Weighted clusters for the spin-1/2 Heisenberg model in a field on the pendant-spin hexaboride net, J = (1, 1, 1), h = 0.5

Spins 1/2 sit on the infinite hexaboride net with one extra site hanging from every site. Its 3D cell has twelve sites (A1 to A6, B1 to B6), and A5(1,0,0) is A5 shifted by (1,0,0) cells. Each cell's 21 bonds form three symmetry classes:
class 1, J₁ = 1: A1–A2, A1–A3, A1–A4, A1–A6, A2–A3, A2–A4, A2–A5, A3–A5, A3–A6, A4–A5, A4–A6, A5–A6 (making octahedra)
class 2, J₂ = 1: A1–A5(1,0,0), A2–A6(0,−1,0), A3–A4(0,0,−1) (making dimers)
class 3, J₃ = 1: A1–B1, A2–B2, A3–B6, A4–B5, A5–B4, A6–B3 (to the pendant sites, making dimers)
H = Σ J Sᵢ·Sⱼ − h Σ Sᶻᵢ counts each bond once, with h = 0.5 and ħ = 1. Bound the ground-state energy per site, e.

Bounds are rounded outwards (lower ones down, upper ones up). Unless stated otherwise, gaps and percentages come from the printed numbers.

Let c₁, c₂, c₃ be the means of ⟨S·S⟩ over each class and m(A), m(B) those of ⟨Sᶻ⟩ over each letter's sites. Then e = c₁ + 0.25 c₂ + 0.5 c₃ − 0.25 m(A) − 0.25 m(B). Let each bond take the field (1/12)|J| from an A site and 0.5 |J| from a B site. One bond splits by its total Sᶻ, with levels −0.75, 0.25, 1/6, 1/3 in classes 1 and 2; −19/24, 7/24, −1/24, 13/24 in class 3. Term by term, e ≥ −(5/4) × 0.75 − (1/2) × 19/24 > −1.3334.

Any state bounds e from above. These repeat a unit along the given cell vectors, perhaps with commuting or disjoint gates on top, so that interval arithmetic can evaluate them on the infinite lattice.
optimized unit | repeated by | e ≤
24 unentangled spins | (1,1,0) (1,0,1) (0,1,1) | −0.3649
24 spins with 42 commuting gates exp(−iθSᶻSᶻ), one a bond, in local axes | (1,1,0) (1,0,1) (0,1,1) | −0.4624
two 12-site clusters | (1,1,0) (1,0,1) (0,1,1) | −0.4640
two 12-site clusters joined by six 4-site gates | (1,1,0) (1,0,1) (0,1,1) | −0.4816

For Anderson's cluster bound, spread one cell's total couplings, 12 for c₁, 3 for c₂, 6 for c₃, −3 for m(A) and −3 for m(B), over the matching terms in a cluster, to make an operator W. Averaged over its symmetry copies, ⟨W⟩ = 12e in the ground state, so e ≥ λ/12 for its lowest eigenvalue λ. The weights can be tuned, and other terms added with weights that cancel over equivalent places, since neither changes that average. These are six of 42 clusters tried with tuned weights, each the best trade-off of bound and simplicity in its size range, except V, picked as a weaker contrast:
I, a class-2 bond with four of its ten neighbours: A1, A5(1,0,0), B1, A2, A3, A4
II, A1 with its six neighbours and one further site: A1, A5(1,0,0), B1, B4(1,0,0), A2, A3, A4, A6
III, a class-1 bond with its eight neighbours: A1, A2, A3, A4, A5, A6, B1, B2, A5(1,0,0), A6(0,−1,0)
IV, a class-1 triangle with its nine neighbours: A1, A2, A4, A3, A5, A6, B1, B2, B5, A3(0,0,1), A5(1,0,0), A6(0,−1,0)
V, a class-1 square with six of its ten neighbours and two further sites: A1, A2, A5, A6, A3, A4, B5, B6, A1(−1,0,0), A2(0,1,0), A5(1,0,0), A6(0,−1,0)
VI, a class-1 bond with its eight neighbours and four further sites: A1, A2, A3, A4, A5, A6, B1, B2, A5(1,0,0), A6(0,−1,0), B5, B6, A3(0,0,1), A4(0,0,−1)

The table has certified lower bounds on e, with the number of free weights in brackets. The gap is from a row's best bound to the best trial state's energy, relative to that energy's magnitude, 0.4816.
cluster | sites | bonds by class | equal weights | tuned weights | added pair terms | added three-site terms | gap | seconds
I | 6 | 5+1+1 | −0.7446 | −0.5581 (5) | −0.5550 (13) | −0.5510 (32) | 14% | 0.4
II | 8 | 8+1+2 | −0.6609 | −0.5383 (5) | −0.5320 (11) | −0.5298 (23) | 10% | 0.8
III | 10 | 12+2+2 | −0.6381 | −0.5284 (7) | −0.5225 (25) | −0.5192 (106) | 7.8% | 4
IV | 12 | 12+3+3 | −0.6015 | −0.5198 (4) | −0.5180 (12) | −0.5161 (71) | 7.2% | 10
V | 12 | 12+4+2 | −0.6548 | −0.6211 (3) | −0.6201 (9) | −0.6160 (31) | 28% | 6
VI | 14 | 12+4+4 | −0.5925 | −0.5156 (11) | −0.5098 (55) | not run | 5.9% | 16
On VI, tuned weights close 69% of the gap from −0.5925 and added pair terms 5.2%. The 10 sites of III beat the 12 of V by 0.0968.

Number the sites of VI from 1 to 14. Each row's terms share its weight evenly.
for | terms | equal weight | mean in a ground state of that W | tuned weight
c₁ | 1–2 | 1 | −0.130 | 1.9
c₁ | 1–3, 1–4, 2–3, 2–4 | 4 | −0.015 | 6
c₁ | 1–6, 2–5 | 2 | −0.239 | 1.9
c₁ | 3–5, 3–6, 4–5, 4–6 | 4 | −0.257 | 2.1
c₁ | 5–6 | 1 | 0.114 | 0.1
c₂ | 1–9, 2–10 | 1.5 | −0.295 | 1.9
c₂ | 3–14, 4–13 | 1.5 | −0.319 | 1.1
c₃ | 1–7, 2–8 | 3 | −0.537 | 3.9
c₃ | 3–12, 4–11 | 3 | −0.511 | 2.1
m(A) | 1, 2 | −0.6 | −0.109 | −2.1
m(A) | 3, 4 | −0.6 | −0.272 | −1
m(A) | 5, 6 | −0.6 | 0.373 | −0.1
m(A) | 9, 10 | −0.6 | 0.422 | 0.1
m(A) | 13, 14 | −0.6 | 0.462 | 0.1
m(B) | 7, 8 | −1.5 | 0.257 | −2.1
m(B) | 11, 12 | −1.5 | 0.367 | −0.9
Equal weights let c₁ be −0.257 on 3–5 but 0.114 on the equivalent 5–6. Tuning gives these two terms the weights 0.53 and 0.10, and both means become −0.152 in a mixture of the tuned W's lowest states. For total Sᶻ = −1, 0, 1, 2, 3, W's lowest levels are −6.1377, −6.1855, −6.1885, −6.1851, −6.1034, and no other sector goes below the least of them. With these rounded weights, interval Cholesky factorization proves W ≥ −6.1885, so e ≥ −0.5158. The table's −0.5156 comes from a separate certificate, with the weights tuned to seven decimals.

That optimum still tells apart operators that the lattice makes equivalent. Added terms equalize the sets (a), (b) and (c) in turn, each the best of up to four tried, using six of the 44 further free weights.
set | added terms | mean just before its turn | weight
(a) | SˣSˣ + SʸSʸ on 3–13, 4–14 | −0.145 | 0.36
(a) | SˣSˣ + SʸSʸ on 5–9, 6–10 | −0.257 | −0.36
(b) | SˣSˣ + SʸSʸ on 1–10, 2–9 | 0.084 | −0.35
(b) | SˣSˣ + SʸSʸ on 1–13, 1–14, 2–13, 2–14 | 0.083 | −0.03
(b) | SˣSˣ + SʸSʸ on 3–9, 3–10, 4–9, 4–10 | 0.075 | −0.27
(b) | SˣSˣ + SʸSʸ on 5–10, 6–9 | 0.072 | 0.14
(b) | SˣSˣ + SʸSʸ on 5–13, 5–14, 6–13, 6–14 | 0.140 | 0.51
(c) | Sᶻ₃Sᶻ₁₁, Sᶻ₄Sᶻ₁₂ | −0.012 | 0.44
(c) | Sᶻ₅Sᶻ₇, Sᶻ₆Sᶻ₈ | −0.039 | −0.44
The 16 earlier weights are now 1.67, 5.82, 1.73, 2.63, 0.15, 1.53, 1.47, 3.15, 2.85, −1.67, −1.69, 0.07, 0.18, 0.11, −1.5, −1.5. With this rounding, W ≥ −6.1415, so e ≥ −0.5118, a gain of 0.004. With unrounded weights, the three steps bring 49%, 38% and 13% of the gain. The table's −0.5098 comes from a separate certificate, with all 55 free weights tuned to seven decimals.

The best lower bound is the table's entry for VI with added pair terms, whose certificate isn't printed. So −0.5098 ≤ e ≤ −0.4816, which is 0.1167 to 0.1449 below the unentangled state's −0.3649. Diagonalizing 12 sites with periods (1,0,0) (0,1,0) (0,0,1) gives an uncertified −0.4401, which the upper bound rules out for the infinite lattice.
uncertified mean | optimum of cluster VI | best trial state | difference × coefficient in e
c₁ | −0.1501 | −0.1427 | 0.0074
c₂ | −0.3598 | −0.2708 | 0.0223
c₃ | −0.4210 | −0.4398 | −0.0094
m(A) | 0.0093 | 0.0058 | 0.0009
m(B) | 0.2277 | 0.1995 | 0.0071
The last column adds up to 0.0283, which differs from cluster VI's gap of 0.0282 owing to rounding.

Retuning cluster IV, without added terms, at other values of h gives these bounds, beside some of its uncertified means:
h | e ≥ | m(A) | m(B)
0.1 | −0.5014 | −0.003 | 0.02
0.3 | −0.5060 | −0.003 | 0.08
0.7 | −0.5494 | 0.01 | 0.33
0.9 | −0.5885 | 0.03 | 0.40
1.3 | −0.6846 | 0.07 | 0.45
Used as a trial state at another h, the original ground state has energy e + (−0.5 m(A) − 0.5 m(B))(h − 0.5), which can't be below that row's bound. Since e ≤ −0.4816, h = 1.3 gives 0.5 m(A) + 0.5 m(B) ≤ (−0.6846 + 0.4816)/(−0.8) ≤ 0.254 and h = 0.1 gives 0.5 m(A) + 0.5 m(B) ≥ (−0.5014 + 0.4816)/0.4 ≥ −0.050.